TM gap above band 1 of a hexagonal photonic crystal of round rods, with plane group p6mm

Light in the plane of an infinite crystal obeys −∇²E = (2πν)² εE, for the field perpendicular to the plane, where ν is 1 over the vacuum wavelength. The cell is spanned by two unit vectors 120° apart. With centres in fractional coordinates, ε = 12 in a disc of radius 0.25 centred at (0, 0); and ε = 1 elsewhere. Bound max ν₁(k) and min ν₂(k) over the Brillouin zone.

Bounds, including that on |k|, are rounded outwards (lower ones down, upper ones up). So are the percentages that bound gap/midgap, which come from the printed bounds on ν.

Wave vectors are listed in the reciprocal basis, so exp(2πi G·r) is periodic for integers G = (h, j), and |G|² = (4/3)[h² + hj + j²]. The discs fill f = π×0.25²/(√3/2) ≈ 0.2267 of the cell. So ε has mean 3.494 and Fourier coefficients 11 × f F S, where F = 2J₁(x)/x at x = 2π|G| × radius, and S is the mean of exp(−2πi G·r) over the centres. These are the first few, with each entry calculated from unrounded values:

G | G² | x | F | S | coefficient
(1, 0) | 4/3 | 1.81 | 0.641 | 1 | 1.600
(1, 1) | 4 | 3.14 | 0.181 | 1 | 0.452
(2, 0) | 16/3 | 3.63 | 0.046 | 1 | 0.115
(2, 1) | 28/3 | 4.80 | −0.124 | 1 | −0.310
(3, 0) | 12 | 5.44 | −0.126 | 1 | −0.315
(2, 2) | 16 | 6.28 | −0.068 | 1 | −0.169
(3, 1) | 52/3 | 6.54 | −0.044 | 1 | −0.109

Write [g] for a function's matrix in the kept plane waves. Ritz's method, with [ε], gives upper bounds. By Cauchy–Schwarz, multiplication by a positive g is at least the operator that is [1/g]⁻¹ on those waves and 0 on the rest. Apply that to g = c − ε, with a constant c > 12. The omitted waves then decouple and see ε = c. So replacing [ε] by c − [1/g]⁻¹ gives lower bounds, so long as each omitted wave has |k + G|² ≥ cν².

For example, at k = (1/2, 0) keep the two waves with |k + G|² = 1/3, the next having 1. The better standing wave puts 0.2267 + 0.1454 of its square in the discs, so ν₁² ≤ (1/3)/(0.3721×12 + 0.6279×1), or ν₁ ≤ 0.256. For ν = 0.215, c ≈ 21.63, and the replacement's larger eigenvalue is c − 1/(0.3721×0.10384 + 0.6279×0.048473) ≈ 7.153, at most |k|²/ν² ≈ 7.211. So ν₁ ≥ 0.215 there.

Symmetry and time reversal leave 1/12 of the zone, a triangle with corners Γ = (0, 0), M = (1/2, 0) and K = (1/3, 1/3). There |k| ≤ 0.6667, so c = (least omitted |G| − 0.6667)²/0.5², rounded down, serves up to ν = 0.5. Where a coarse search puts the edges:

waves | next G² | c | ν₁ at K | ν₂ at M | time
13 | 16/3 | 10.7 | ≤ 0.246, no lower bound | ≤ 0.384, no lower bound | 6 ms
43 | 52/3 | 48.9 | [0.2423, 0.2441] | [0.3666, 0.3714] | 7 ms
121 | 48 | 156 | [0.24365, 0.24393] | [0.37005, 0.37082] | 18 ms
349 | 388/3 | 458 | [0.243859, 0.243914] | [0.37057, 0.37072] | 0.2 s

With 349 waves, the symmetry points and corners have:

k | vacuum ν² | ν₁ | ν₂
Γ | 0, 4/3 (×6) | [0.000, 0.001] | [0.468, 0.470]
M | 1/3 (×2) | [0.231, 0.232] | [0.370, 0.371]
K | 4/9 (×3) | [0.243, 0.244] | [0.406, 0.407]

The quadratic form is convex in k. So on a triangle, the top Ritz value in the centre's lowest state is greatest at a corner, and bounds ν₁ from above. Five triangles give ν₁ ≤ 0.2657:

corners | its ν there
Γ, (1/4, 0), (1/6, 1/6) | 0.0225, 0.1497, 0.1724
(1/6, 1/6), (1/3, 1/12), (1/4, 1/4) | 0.1730, 0.2094, 0.2307
(1/4, 0), M, (1/6, 1/6) | 0.1540, 0.2657, 0.1705
(1/4, 1/4), (1/3, 1/12), K | 0.2271, 0.2179, 0.2622
(1/3, 1/12), M, K | 0.2222, 0.2368, 0.2595

For ν₂, take the lower-bound form, replace it by its tangent in k at the centre, and add a large penalty, of rank one, on its own lowest state there. The least eigenvalue is then at most ν₂², and concave in k, so it's least at a corner. Five triangles give ν₂ ≥ 0.3490:

corners | its ν there
Γ, (1/4, 0), (1/6, 1/6) | 0.4631, 0.4176, 0.4083
(1/6, 1/6), (1/3, 1/12), K | 0.4026, 0.3844, 0.3775
(1/4, 0), (1/3, 1/12), (1/6, 1/6) | 0.4182, 0.3842, 0.4122
(1/4, 0), M, (1/3, 1/12) | 0.4104, 0.3490, 0.3880
(1/3, 1/12), M, K | 0.3780, 0.3595, 0.3860

Now bisect the worst cell repeatedly, each half keeping its parent's bound if that is better.

triangles | max ν₁ ≤ | min ν₂ ≥ | gap/midgap ≥ | time
1 + 1 | 0.3006 | 0.3324 | 10.0% | 0.1 s
5 + 5 | 0.2657 | 0.3490 | 27.1% | 0.6 s
20 + 20 | 0.2444 | 0.3704 | 40.9% | 2.4 s
80 + 80 | 0.2440 | 0.3705 | 41.1% | 10 s

So 0.2440 < ν < 0.3705 has no TM mode. Conversely ν₁ ≥ 0.243859 at K and ν₂ ≤ 0.37072 at M, which encloses both edges and limits the ratio to 41.3%. Before rounding, the cutoff's uncertainty in those two levels makes up nearly all of the enclosures' combined width. Those two Ritz states hold 96% and 75% of their electric energy where ε = 12.

TE modes fill this gap: band 1 runs from 0 at Γ to above 0.407 at K.

With 151 waves and other sizes:

radius | max ν₁ | min ν₂
0.22 | [0.260, 0.261] | [0.412, 0.414]
0.24 | [0.248, 0.250] | [0.383, 0.385]
0.26 | [0.238, 0.240] | [0.357, 0.358]
0.28 | [0.230, 0.232] | [0.333, 0.334]

Raising ε anywhere lowers every frequency, so 0.261 < ν < 0.333 stays free of TM modes even if each radius errs independently by up to 0.03.